Stark shift of 2-fluorothiazole at 3 kV/cm

Treat 2-fluorothiazole (SMILES Fc1nccs1) as a rigid rotor with principal axes a, b and c, ignoring nuclear spin. Its calculated dipole (B3LYP/def2-SVPD) is 2.3 D along the a axis and 1.21 D along the b axis. With no angular momentum about the field, a state is a function of the field's direction n = (x, y, z) in the frame (a, b, c). In GHz, with its rounded rotational constants, a coupling of 0.5034 per D·kV/cm and L = −i n×∇ on the unit sphere,

H = 5.39 L_x² + 3.36 L_y² + 2.07 L_z² − 3.47x − 1.83y.

Bound its lowest eigenvalue E, and how well 3 kV/cm orients the dipole. All claims are about this model, not about experiment.

Bounds, including derived ones and any figure marked "at least", are rounded outwards (lower ones down, upper ones up), and the field term's minimum is rounded down. Gaps and percentages come from the printed bounds.

The field term alone gives E ≥ −3.92299. To use the kinetic energy, take Barta's bound E ≥ min Hψ/ψ with ψ = exp(k·n). The linear part of this local energy is (5.43k_x − 3.47)x + (7.46k_y − 1.83)y, when k_z = 0, and the rest is −5.39(n×k)_x² − 3.36(n×k)_y² − 2.07(n×k)_z². Cancelling the linear part, with k ≈ (0.639, 0.245, 0), proves E ≥ −1.697. The better choice k = (0.48, 0.2, 0) has

Hψ/ψ ≈ −0.8636x − 0.338y − 0.0828x² + 0.3974xy − 0.4769y² − 0.9897z².

Add 0.99(x² + y² + z² − 1), which is zero, and complete the squares:

0.9072(x + 0.219y − 0.476)² + 0.4695(y − 0.1585)² + 0.000256z² − 1.2073.

Done in exact fractions, this gives E ≥ −1.208.

From above, k = (0.58, 0.23, 0) has |⟨n⟩| = coth 2|k| − 1/(2|k|) = 0.378320, with |k| = 0.623939, and energy (0.378320/0.623939)(2.715·0.58² + 3.73·0.23² − 3.47·0.58 − 1.83·0.23). Hence E ≤ −0.8021.

For a convergent ladder, keep the spherical harmonics up to J, and within the rest replace the field term by its minimum, about −3.92299. That lowers H and leaves only shell J + 1 coupled; higher shells lie above 2.07(J + 2)(J + 3) − 3.92299. At J = 0 the coupled levels solve E = −3.47²/[3(1.507 − E)] − 1.83²/[3(3.537 − E)], the rest of shell 1 lies at 4.827, and the bound is the least of all these.

J | lower | Ritz (upper) | gap/|E| | time
0 | −1.6 | 0 | 198% | 3 ms
1 | −0.815 | −0.781 | 4.2% | 3 ms
2 | −0.80727 | −0.80706 | 0.026% | 4 ms
3 | −0.80724182 | −0.80724140 | 5.2×10⁻⁵% | 5 ms
4 | −0.80724179 | −0.80724178 | 1.2×10⁻⁶% | 6 ms

So the exponentials miss E by 50% from below and 0.64% from above, and the ladder passes them at J = 1 and J = 2. Second-order perturbation theory, −(3.47²/5.43 + 1.83²/7.46)/3 = −0.8888, is too low by at least 0.081. Harmonic libration about the field, with quanta 4.030 and 5.462, gives half their sum less 3.92299, or 0.823, too high by at least 1.6. Taken alone, the dipole along a gives [−0.67843, −0.67842] and the dipole along b gives [−0.14757, −0.14756]; their sum is too low by at least 0.018.

E is concave in the field, and its slope against the relative field is −√(3.47² + 1.83²)⟨cos⟩, for the angle between dipole and field. At 2.97 and 3.03 kV/cm it is at least −0.79248 and −0.82211, against at most −0.80724 midway. So (−0.79248 + 0.80724)/0.01 ≤ √(3.47² + 1.83²)⟨cos⟩ ≤ (−0.80724 + 0.82211)/0.01, and for 2-fluorothiazole ⟨cos⟩ lies in [0.3762, 0.3791]. The last Ritz state has ⟨n⟩ = (0.353, 0.139, 0), uncertified, for a dipole along (0.885, 0.466, 0). The next eigenvalue of this H, 5.43 above E without a field, lies in [5.686606, 5.686607] by the last row's matrices, which is 6.49384 to 6.49385 above it.

Gaps and ratios use the printed bounds unless stated. Intermediate decimals and uncertified values are each rounded from full precision. The comparisons with E use the table's best bounds, which are tighter than the worked exponentials'.